Critical couplings of the well r²e^(−r) + 4e^(−3r), from Birman–Schwinger traces

In the continuum in three dimensions, H = −∇² − g v(r) (ħ = 1, mass ½), with v(r) = r²e^(−r) + 4e^(−3r). Bound states with ℓ = 0 appear at couplings g₁ < g₂ < …. Bound the first two from the sums Tₙ = Σⱼ gⱼ⁻ⁿ, then repeat for v multiplied by e^(−r) and for v multiplied by r.

Bounds are rounded outwards (lower ones down, upper ones up). Percentages come from the printed numbers.

At zero energy the reduced radial function obeys f″ = −g v f. Starting from f(∞) = 1, it is regular when the Jost function D(g) = f(0) vanishes. In f = Σ(−g)ⁿfₙ, with f₀ = 1, each fₙ₊₁ is v fₙ integrated twice from infinity. With D = Σ(−g)ⁿdₙ:

v f₀ = r²e^(−r) + 4e^(−3r)
f₁ = (6 + 4r + r²)e^(−r) + 4e^(−3r)/9
d₁ = 6 + 4/9 = 58/9 ≈ 6.444444
v f₁ = (6r² + 4r³ + r⁴)e^(−2r) + (24 + 16r + 40r²/9)e^(−4r) + 16e^(−6r)/9
f₂ = (57/8 + 21r/2 + 27r²/4 + 2r³ + r⁴/4)e^(−2r) + (101/48 + 23r/18 + 5r²/18)e^(−4r) + 4e^(−6r)/81
d₂ = 57/8 + 101/48 + 4/81 = 12025/1296 ≈ 9.278549
v f₂ = (57r²/8 + 21r³/2 + 27r⁴/4 + 2r⁵ + r⁶/4)e^(−3r) + (57/2 + 42r + 1397r²/48 + 167r³/18 + 23r⁴/18)e^(−5r) + (101/12 + 46r/9 + 94r²/81)e^(−7r) + 16e^(−9r)/81
f₃ = (10283/2916 + 3983r/486 + 1883r²/216 + 833r³/162 + 191r⁴/108 + r⁵/3 + r⁶/36)e^(−3r) + (32587/15000 + 109417r/37500 + 16831r²/10000 + 1019r³/2250 + 23r⁴/450)e^(−5r) + (53021/259308 + 3274r/27783 + 94r²/3969)e^(−7r) + 16e^(−9r)/6561
d₃ = 10283/2916 + 32587/15000 + 53021/259308 + 16/6561 ≈ 5.905782
d₄ ≈ 2.122226, d₅ ≈ 0.4898198

Decimals are shown rounded, and later steps use unrounded values. D is the determinant Π(1 − g/gⱼ) of a positive kernel, so T₁ = d₁, T₂ = d₁T₁ − 2d₂, and so on by Newton's identities:

T₂ = 3364/81 − 12025/648 = 14887/648 ≈ 22.97377
T₃ = 431723/2916 − 348725/5832 + 465167805869/26254935000 ≈ 105.9754
T₄ ≈ 682.9526 − 213.1632 + 38.05949 − 8.488903 ≈ 499.3600
T₅ ≈ 2359.250

Positivity means Tₙ^(−1/n) < g₁ < Tₙ₋₁/Tₙ. By Bonferroni's inequalities, the first zero of D cut off at order n is a lower bound for odd n and an upper one for even n. A validated node count gives 0.21156879 < g₁ < 0.21156880, and brackets give each printed bound's relative error, from the middle of that interval.

n | Tₙ^(−1/n) | Tₙ₋₁/Tₙ | zero at order n
1 | 0.155 (27%) | none | 0.155 (27%)
2 | 0.2086 (1.4%) | 0.281 (33%) | 0.235 (11%)
3 | 0.21131 (0.12%) | 0.2168 (2.5%) | 0.2103 (0.60%)
4 | 0.211541 (0.013%) | 0.21223 (0.31%) | 0.211631 (0.029%)
5 | 0.2115656 (0.0015%) | 0.211661 (0.044%) | 0.2115666 (0.0010%)

Four traces also define a 2×2 Ritz problem, (T₁ − gT₂)(T₃ − gT₄) = (T₂ − gT₃)², or g² − 3.245518g + 0.6427655 = 0. Its roots G₁ ≈ 0.21188 and G₂ ≈ 3.0336 give g₁ ≤ 0.21188, 2.1 times closer than T₃/T₄, and g₂ ≤ 3.04. Taking G₂⁻⁴ ≈ 0.0118 out of T₄ raises that trace's bound from 0.2115419 to g₁ ≥ 0.2115432, which removes 4.8% of its error. Taking G₁⁻² ≈ 22.275 out of T₂ gives g₂ ≥ 1.19, which is 16% below the node count's g₂ ≈ 1.4219.

For v multiplied by e^(−r):
v f₀ = r²e^(−2r) + 4e^(−4r)
f₁ = (3/8 + r/2 + r²/4)e^(−2r) + e^(−4r)/4
d₁ = 3/8 + 1/4 = 5/8 = 0.625
v f₁ = (3r²/8 + r³/2 + r⁴/4)e^(−4r) + (3/2 + 2r + 5r²/4)e^(−6r) + e^(−8r)
f₂ = (57/2048 + 21r/256 + 27r²/256 + r³/16 + r⁴/64)e^(−4r) + (19/288 + 17r/216 + 5r²/144)e^(−6r) + e^(−8r)/64
d₂ = 57/2048 + 19/288 + 1/64 = 2017/18432 ≈ 0.1094293
d₃ ≈ 0.008677308, d₄ ≈ 0.0003891827
T₂ = 25/64 − 2017/9216 = 1583/9216 ≈ 0.1717665
T₃ = 7915/73728 − 10085/147456 + 1036412159/39813120000 ≈ 0.06499270
T₄ ≈ 0.04062044 − 0.01879628 + 0.005423318 − 0.001556731 ≈ 0.02569075
Then g² − 25.92284g + 58.89392 = 0, so 2.4978 ≤ g₁ ≤ 2.517 and, from T₂, 8.5 ≤ g₂ ≤ 23.5.

For v multiplied by r:
v f₀ = r³e^(−r) + 4r e^(−3r)
f₁ = (24 + 18r + 6r² + r³)e^(−r) + (8/27 + 4r/9)e^(−3r)
d₁ = 24 + 8/27 = 656/27 ≈ 24.29630
v f₁ = (24r³ + 18r⁴ + 6r⁵ + r⁶)e^(−2r) + (96r + 72r² + 656r³/27 + 40r⁴/9)e^(−4r) + (32r/27 + 16r²/9)e^(−6r)
f₂ = (1683/16 + 171r + 1053r²/8 + 123r³/2 + 141r⁴/8 + 3r⁵ + r⁶/4)e^(−2r) + (3103/576 + 101r/8 + 533r²/72 + 56r³/27 + 5r⁴/18)e^(−4r) + (14/729 + 16r/243 + 4r²/81)e^(−6r)
d₂ = 1683/16 + 3103/576 + 14/729 = 5159867/46656 ≈ 110.5939
d₃ ≈ 209.3745, d₄ ≈ 217.1777
T₂ = 430336/729 − 5159867/23328 = 956765/2592 ≈ 369.1223
T₃ ≈ 8968.305 − 2687.021 + 628.123 ≈ 6909.407
T₄ ≈ 167873.0 − 40822.66 + 5087.025 − 868.7107 ≈ 131268.7
Then g² − 0.8945009g + 0.04427065 = 0, so 0.0525365 ≤ g₁ ≤ 0.052584 and, from T₂, 0.366 ≤ g₂ ≤ 0.842.

In these two cases node counts give g₁ ≈ 2.5001 and 0.0525396, and g₂ ≈ 10.250 and 0.42026, so g₂/g₁ goes from 6.72 to 4.10 and 8.00. Bargmann's 1/T₁ now falls short of g₁ by 36% and 22%, and T₂^(−1/2) by 3.5% and 0.93%.